Bounds without integrals for a well between two plateaus

(a) A particle on the line has H = −d²/dx² + V with V = 36 tanh⁴x − tanh³x (ħ²/2m = 1). E₀ is its lowest energy. Enclose E₀ between the extremes of local energies.
(b) As in (a), with V = 36 tanh⁴x − 9 tanh³x.

Bounds are rounded outwards (lower ones down, upper ones up). Gaps and percentages come from the rounded numbers as printed.

(a) Put t = tanh x ∈ (−1, 1), so that t′ = 1 − t² and V = 36t⁴ − t³, which tends to 37 on the left and 35 on the right.

The positive function φ = exp(−∫W dx) has the local energy U = Hφ/φ = V + W′ − W². Barta's inequality gives E₀ ≥ inf U. If φ has finite energy, its energy is an average of U, so E₀ ≤ sup U too.

With W = at, U = 36t⁴ − t³ − (a² + a)t² + a, and inf U is largest near a = 2.77. For W = 3t,
  W′ = 3 − 3t² and W² = 9t²
  U = 36t⁴ − t³ − 12t² + 3
  U − 9/5 = 36t⁴ − t³ − 12t² + 6/5 = 36(t² − t/72 − 1/6)² + (1 − t)(t/144 + 25/144) + 19/720 ≥ 0
so E₀ ≥ 9/5 = 1.8.

The same form can make sup U small instead. For W = 6t,
  W′ = 6 − 6t² and W² = 36t²
  U = 36t⁴ − t³ − 42t² + 6
  6 − U = −36t⁴ + t³ + 42t² = t²(t + 1)(37 − 36t) + 5t² ≥ 0
so E₀ ≤ 6. Here W runs from −6 to 6, so φ decays at both ends.

With W = bt³ + at, U = −b²t⁶ + (−2ab − 3b + 36)t⁴ − t³ + (−a² − a + 3b)t² + a, and inf U is largest near a = 2.76 and b = 2.92. For W = 3t³ + 43t/16,
  W′ = −9t⁴ + 101t²/16 + 43/16 and W² = 9t⁶ + 129t⁴/8 + 1849t²/256
  U = −9t⁶ + 87t⁴/8 − t³ − 233t²/256 + 43/16
  U − 53/20 = −9t⁶ + 87t⁴/8 − t³ − 233t²/256 + 3/80 = (t − 1/4)²(1 − t)[(t + 1/5)²(9t + 99/10) + (83/2000 − 3t/400)] + (1/64)(t − 3/4)² + 7/5120 ≥ 0
so E₀ ≥ 53/20 = 2.65.

The same form can make sup U small instead. For W = 27t³/8 + 47t/16,
  W′ = −81t⁴/8 + 115t²/16 + 47/16 and W² = 729t⁶/64 + 1269t⁴/64 + 2209t²/256
  U = −729t⁶/64 + 387t⁴/64 − t³ − 369t²/256 + 47/16
  47/16 − U = 729t⁶/64 − 387t⁴/64 + t³ + 369t²/256 = (729/64)t²(t² − 1/3)² + (99/64)t²(t + 32/99)² + 359t²/25344 ≥ 0
so E₀ ≤ 47/16 < 2.938. Here W runs from −101/16 to 101/16, so φ decays at both ends.

So 2.650 ≤ E₀ ≤ 2.938, a gap of 10% of the zero-point energy. Numerically (uncertified) E₀ ≈ 2.8263. On the same scale the lower bounds 1.800 and 2.650 miss it by 36% and 6.2%, and the upper bounds 6.000 and 2.938 by 112% and 4.0%.

(b) Put t = tanh x ∈ (−1, 1), so that t′ = 1 − t² and V = 36t⁴ − 9t³, which tends to 45 on the left and 27 on the right.

With W = bt³ + at, U = −b²t⁶ + (−2ab − 3b + 36)t⁴ − 9t³ + (−a² − a + 3b)t² + a, and inf U is largest near a = 2.20 and b = 2.78. For W = 5t³/2 + 9t/4,
  W′ = −15t⁴/2 + 21t²/4 + 9/4 and W² = 25t⁶/4 + 45t⁴/4 + 81t²/16
  U = −25t⁶/4 + 69t⁴/4 − 9t³ + 3t²/16 + 9/4
  U − 33/16 = −25t⁶/4 + 69t⁴/4 − 9t³ + 3t²/16 + 3/16 = (t − 2/5)²[(t + 1/10)²[(1 − t)(25t/4 + 10) + 81/16] + (9t/40 + 9363/40000)] + (207/2500)(t − 37/30)² ≥ 0
so E₀ ≥ 33/16 > 2.06.

The same form can make sup U small instead. For W = 7t³/2 + 7t/2,
  W′ = −21t⁴/2 + 7t² + 7/2 and W² = 49t⁶/4 + 49t⁴/2 + 49t²/4
  U = −49t⁶/4 + t⁴ − 9t³ − 21t²/4 + 7/2
  7/2 − U = 49t⁶/4 − t⁴ + 9t³ + 21t²/4 = t²(t + 1/2)²[(49/4)(t − 1/2)² + 9/8] + 4t²(t + 63/64)² + 335t²/1024 ≥ 0
so E₀ ≤ 7/2 = 3.5. Here W runs from −7 to 7, so φ decays at both ends.

With W = kt³ + bt + a, U = −k²t⁶ + (−2bk − 3k + 36)t⁴ − (2ak + 9)t³ + (−b² − b + 3k)t² − 2abt + b − a², and inf U is largest near a = −0.174, b = 2.60 and k = 2.54. For W = 5t³/2 + 5t/2 − 1/6,
  W′ = −15t⁴/2 + 5t² + 5/2 and W² = 25t⁶/4 + 25t⁴/2 − 5t³/6 + 25t²/4 − 5t/6 + 1/36
  U = −25t⁶/4 + 16t⁴ − 49t³/6 − 5t²/4 + 5t/6 + 89/36
  U − 23/10 = (t + 1/5)²[(t − 1/2)²[(1 − t)(25t/4 + 10) + 49/16] + (2381/4800 − 11t/30)] + (1/8)(t − 29/75)² + 23/7500 ≥ 0
so E₀ ≥ 23/10 = 2.3.

The same form can make sup U small instead. For W = 4t³ + 3t − 1/4,
  W′ = −12t⁴ + 9t² + 3 and W² = 16t⁶ + 24t⁴ − 2t³ + 9t² − 3t/2 + 1/16
  U = −16t⁶ − 7t³ + 3t/2 + 47/16
  13/4 − U = 16t⁶ + 7t³ − 3t/2 + 5/16 = (t − 1/4)²[(t + 1/2)²[16(t − 1/4)² + 5/3] + (13/3)(t + 11/13)²] + (9/208)(t − 4/3)² ≥ 0
so E₀ ≤ 13/4 = 3.25. Here W runs from −29/4 to 27/4, so φ decays at both ends.

So 2.30 ≤ E₀ ≤ 3.25, a gap of 35% of the zero-point energy (2.72). Numerically (uncertified) E₀ ≈ 2.701. On the same scale the lower bounds 2.06 and 2.30 miss it by 24% and 15%, and the upper bounds 3.50 and 3.25 by 29% and 20%.